TM gap above band 7 of a hexagonal photonic crystal of round rods, with plane group p3m1

Light in the plane of an infinite crystal obeys −∇²E = (2πν)² εE, for the field perpendicular to the plane, where ν is 1 over the vacuum wavelength. The cell is spanned by two unit vectors 120° apart. With centres in fractional coordinates, ε = 12 in discs of radius 0.03 centred at (0.55, 0.1), (0.55, 0.45) and (0.9, 0.45); ε = 12 in a disc of radius 0.05 centred at (1/3, 2/3); and ε = 1 elsewhere. Bound max ν₇(k) and min ν₈(k) over the Brillouin zone.

Bounds, including that on |k|, are rounded outwards (lower ones down, upper ones up). So are the percentages that bound gap/midgap, which come from the printed bounds on ν.

Wave vectors are listed in the reciprocal basis, so exp(2πi G·r) is periodic for integers G = (h, j), and |G|² = (4/3)[h² + hj + j²]. The discs fill f = 3×π×0.03²/(√3/2) ≈ 0.0097945 and π×0.05²/(√3/2) ≈ 0.009069 of the cell. So ε has mean 1.207 and Fourier coefficients 11 × Σ f F S, where F = 2J₁(x)/x at x = 2π|G| × radius, and S is the mean of exp(−2πi G·r) over the centres. These are the first few, with each entry calculated from unrounded values:

G | G² | x | F | S | coefficient
(1, 0) | 4/3 | 0.22, 0.36 | 0.994, 0.984 | −0.364 + 0.402i, −0.5 − 0.866i | −0.088 − 0.042i
(1, 1) | 4 | 0.38, 0.63 | 0.982, 0.951 | −0.059, 1 | 0.089
(2, 0) | 16/3 | 0.44, 0.73 | 0.976, 0.936 | 0.642 − 0.075i, −0.5 + 0.866i | 0.021 + 0.073i
(2, 1) | 28/3 | 0.58, 0.96 | 0.959, 0.889 | −0.214 − 0.547i, −0.5 − 0.866i | −0.066 − 0.133i
(3, 0) | 12 | 0.65, 1.09 | 0.948, 0.859 | −0.495 + 0.856i, 1 | 0.035 + 0.087i
(2, 2) | 16 | 0.75, 1.26 | 0.931, 0.815 | 0.127, 1 | 0.094
(3, 1) | 52/3 | 0.78, 1.31 | 0.925, 0.801 | 0.466 − 0.132i, −0.5 + 0.866i | 0.006 + 0.056i

Write [g] for a function's matrix in the kept plane waves. Ritz's method, with [ε], gives upper bounds. By Cauchy–Schwarz, multiplication by a positive g is at least the operator that is [1/g]⁻¹ on those waves and 0 on the rest. Apply that to g = c − ε, with a constant c > 12. The omitted waves then decouple and see ε = c. So replacing [ε] by c − [1/g]⁻¹ gives lower bounds, so long as each omitted wave has |k + G|² ≥ cν².

Symmetry and time reversal leave 1/12 of the zone, a triangle with corners Γ = (0, 0), M = (1/2, 0) and K = (1/3, 1/3). There |k| ≤ 0.6667, so c = (least omitted |G| − 0.6667)²/1.68², rounded down, serves up to ν = 1.68. Where a coarse search puts the edges:

waves | next G² | c | ν₇ at K | ν₈ at (11/24, 1/12) | time
13 | 16/3 | 0.956 | ≤ 1.541, no lower bound | ≤ 1.534, no lower bound | 4 ms
43 | 52/3 | 4.33 | ≤ 1.458, no lower bound | ≤ 1.522, no lower bound | 7 ms
121 | 48 | 13.8 | [1.252, 1.428] | [1.413, 1.516] | 56 ms
349 | 388/3 | 40.6 | [1.382, 1.406] | [1.5080, 1.5115] | 0.8 s

With 349 waves, the symmetry points and corners have:

k | vacuum ν² | ν₇ | ν₈
Γ | 0, 4/3 (×6), 4 (×6) | [1.150, 1.151] | [1.560, 1.565]
M | 1/3 (×2), 1 (×2), 7/3 (×4) | [1.371, 1.389] | [1.509, 1.513]
K | 4/9 (×3), 16/9 (×3), 28/9 (×6) | [1.382, 1.406] | [1.503, 1.509]

The quadratic form is convex in k. So on a triangle, the top Ritz value in the centre's seven lowest states is greatest at a corner, and bounds ν₇ from above. Five triangles give ν₇ ≤ 1.441:

corners | its ν there
Γ, (1/4, 0), (1/6, 1/6) | 1.168, 1.306, 1.340
(1/6, 1/6), (1/3, 1/12), (1/4, 1/4) | 1.341, 1.377, 1.407
(1/4, 0), M, (1/6, 1/6) | 1.313, 1.440, 1.340
(1/4, 1/4), (1/3, 1/12), K | 1.398, 1.397, 1.429
(1/3, 1/12), M, K | 1.394, 1.405, 1.441

For ν₈, take the lower-bound form, replace it by its tangent in k at the centre, and add a large penalty, of rank seven, on its own seven lowest states there. The least eigenvalue is then at most ν₈², and concave in k, so it's least at a corner. Five triangles give ν₈ ≥ 1.464:

corners | its ν there
Γ, (1/4, 0), (1/6, 1/6) | 1.537, 1.542, 1.518
(1/6, 1/6), (1/3, 1/12), (1/4, 1/4) | 1.524, 1.518, 1.496
(1/4, 0), M, (1/6, 1/6) | 1.538, 1.464, 1.525
(1/4, 1/4), (1/3, 1/12), K | 1.505, 1.495, 1.479
(1/3, 1/12), M, K | 1.501, 1.488, 1.467

Now bisect the worst cell repeatedly, each half keeping its parent's bound if that is better.

triangles | max ν₇ ≤ | min ν₈ ≥ | gap/midgap ≥ | time
1 + 1 | 1.509 | 1.391 | not proved | 0.3 s
5 + 5 | 1.441 | 1.464 | 1.5% | 2.1 s
20 + 20 | 1.407 | 1.498 | 6.2% | 9.1 s
80 + 80 | 1.406 | 1.503 | 6.6% | 39 s

So 1.406 < ν < 1.503 has no TM mode. Conversely ν₇ ≥ 1.382 at K and ν₈ ≤ 1.509 there too, which encloses both edges and limits the ratio to 8.8%. Before rounding, the cutoff's uncertainty in those two levels makes up nearly all of the enclosures' combined width. Those two Ritz states hold 35% and 16% of their electric energy where ε = 12.

TE modes fill this gap: band 7 runs from below 1.155 at Γ to above 1.671 at K.